Young-diagram inequalities for the SU(4) chain of corner-sharing pentagons

For each n ∈ ℤ, the sites aₙ, bₙ, cₙ and dₙ have four states (colours), P swaps two sites, and

H = Σₙ [−P(aₙ, bₙ) − P(bₙ, dₙ) − P(dₙ, aₙ₊₁) + 2 [P(aₙ, cₙ) + P(cₙ, aₙ₊₁)]].

Bound the ground-state energy per cell, e, in exact rationals.

Bounds and percentage ranges are rounded outwards (lower ends down, upper ends up). The gap and percentages come from the printed bounds.

Averaged over n, let x = ⟨P(aₙ, bₙ) + P(dₙ, aₙ₊₁)⟩/2, y = ⟨P(bₙ, dₙ)⟩ and z = ⟨P(aₙ, cₙ) + P(cₙ, aₙ₊₁)⟩/2, so that e = −2x − y + 4z. A block here is two groups of sites, with one coupling inside each and one between them. The sum P(A) of all swaps in a group equals Σ(column − row) over the boxes of its Young diagram, which has at most four rows and is written by row lengths. The swaps across are P(A; B) = P(A ∪ B) − P(A) − P(B), and α⊗β → γ gives the diagrams of A, B and A ∪ B. A block's lowest level, averaged over its images under the lattice's symmetries, is a linear inequality on the means, and a linear program combines these.

Single bonds give x ≤ 1, y ≤ 1 and z ≥ −1, so e ≥ −2 − 1 − 4 = −7. Such blocks of three, four, five or six gain nothing in x, y and z alone.

Bring in the uncoupled p = ⟨P(aₙ, dₙ) + P(bₙ, aₙ₊₁)⟩/2 and q = ⟨P(aₙ, aₙ₊₁)⟩, which must cancel in the end:
- −2P(a₁, d₁; b₁) + P(a₁, d₁) is least for [11]⊗[1] → [21], at −2(0 + 1) + (−1) = −3, tied with [2]⊗[1] → [3], so −2x − 2y + p ≥ −3.
- −2P(a₁, a₂; b₁) + P(a₁, a₂) is least for [11]⊗[1] → [21], at −2(0 + 1) + (−1) = −3, tied with [2]⊗[1] → [3], so −2x − 2p + q ≥ −3.
- 2P(a₁, a₂; c₁) − P(a₁, a₂) is least for [11]⊗[1] → [111], at 2(−3 + 1) − (−1) = −3, tied with [2]⊗[1] → [21], so 4z − q ≥ −3.
Then e = −(1/2)x + (1/2)(−2x − 2y + p) + (1/4)(−2x − 2p + q) + 3z + (1/4)(4z − q) ≥ −1/2 − 3/2 − 3/4 − 3 − 3/4 = −13/2 = −6.5. An optimal point is x = 1, y = 1/2, z = −1, p = 0, q = −1.

All two-group blocks of up to six among seven consecutive sites (ordered a₁, b₁, c₁, d₁, a₂, …), with 15 unknowns, stay at −13/2. The uncoupled p and q were picked with hindsight, by trying subsets of the means in this program's certificate.

From above, take products of antisymmetrized blocks. A swap is −1 inside one, and between blocks its mean is the chance of equal colours. Periods of 1, 2 and 3 cells were searched.
- Single sites, repeated every cell: give colour 1 to a₁, b₁, d₁ and colour 2 to c₁. Then x = 1, y = 1 and z = 0, so e ≤ −3.
- Pairs, repeated every two cells: antisymmetrize a₁c₁ in colours {1, 2} and a₂c₂ in colours {3, 4}; give colour 1 to b₁, d₁ and colour 3 to b₂, d₂. Then x = (2×1/2 + 2×0)/4 = 1/4, y = 1 and z = (−2×1 + 2×0)/4 = −1/2, so e ≤ −7/2 = −3.5.
- Up to four sites, repeated every two cells: antisymmetrize a₁c₁a₂c₂ in a singlet; give colour 1 to b₁, d₁, b₂, d₂. Then x = 1/4, y = 1 and z = (−3×1 + 1/4)/4 = −11/16, so e ≤ −17/4 = −4.25.

Numerically, weighted clusters of 8 sites certify e ≥ −5.834 (0.7 s for the best cluster tried), and a matrix-product state of bond dimension 32 certifies e ≤ −5.212 (4 s). The gap between the rational bounds −13/2 and −17/4 is 2.25, about 41% of the best upper bound's depth below the infinite-temperature energy of 0.25. By the numerical bounds, the rational lower bound's own error is 29 to 58% of that gap.

The matrix-product state has x = 0.641, y = 0.935, z = −0.749, p = 0.371 and q = −0.171 (uncertified). Its excess over −13/2, which includes its own error, is the sum of each inequality's slack times its multiplier:

inequality | slack | multiplier | product
x ≤ 1 | 0.359 | 1/2 | 0.180
−2x − 2y + p ≥ −3 | 0.219 | 1/2 | 0.110
−2x − 2p + q ≥ −3 | 0.805 | 1/4 | 0.201
z ≥ −1 | 0.251 | 3 | 0.753
4z − q ≥ −3 | 0.175 | 1/4 | 0.044

These products, from the rounded means, add up to 1.288.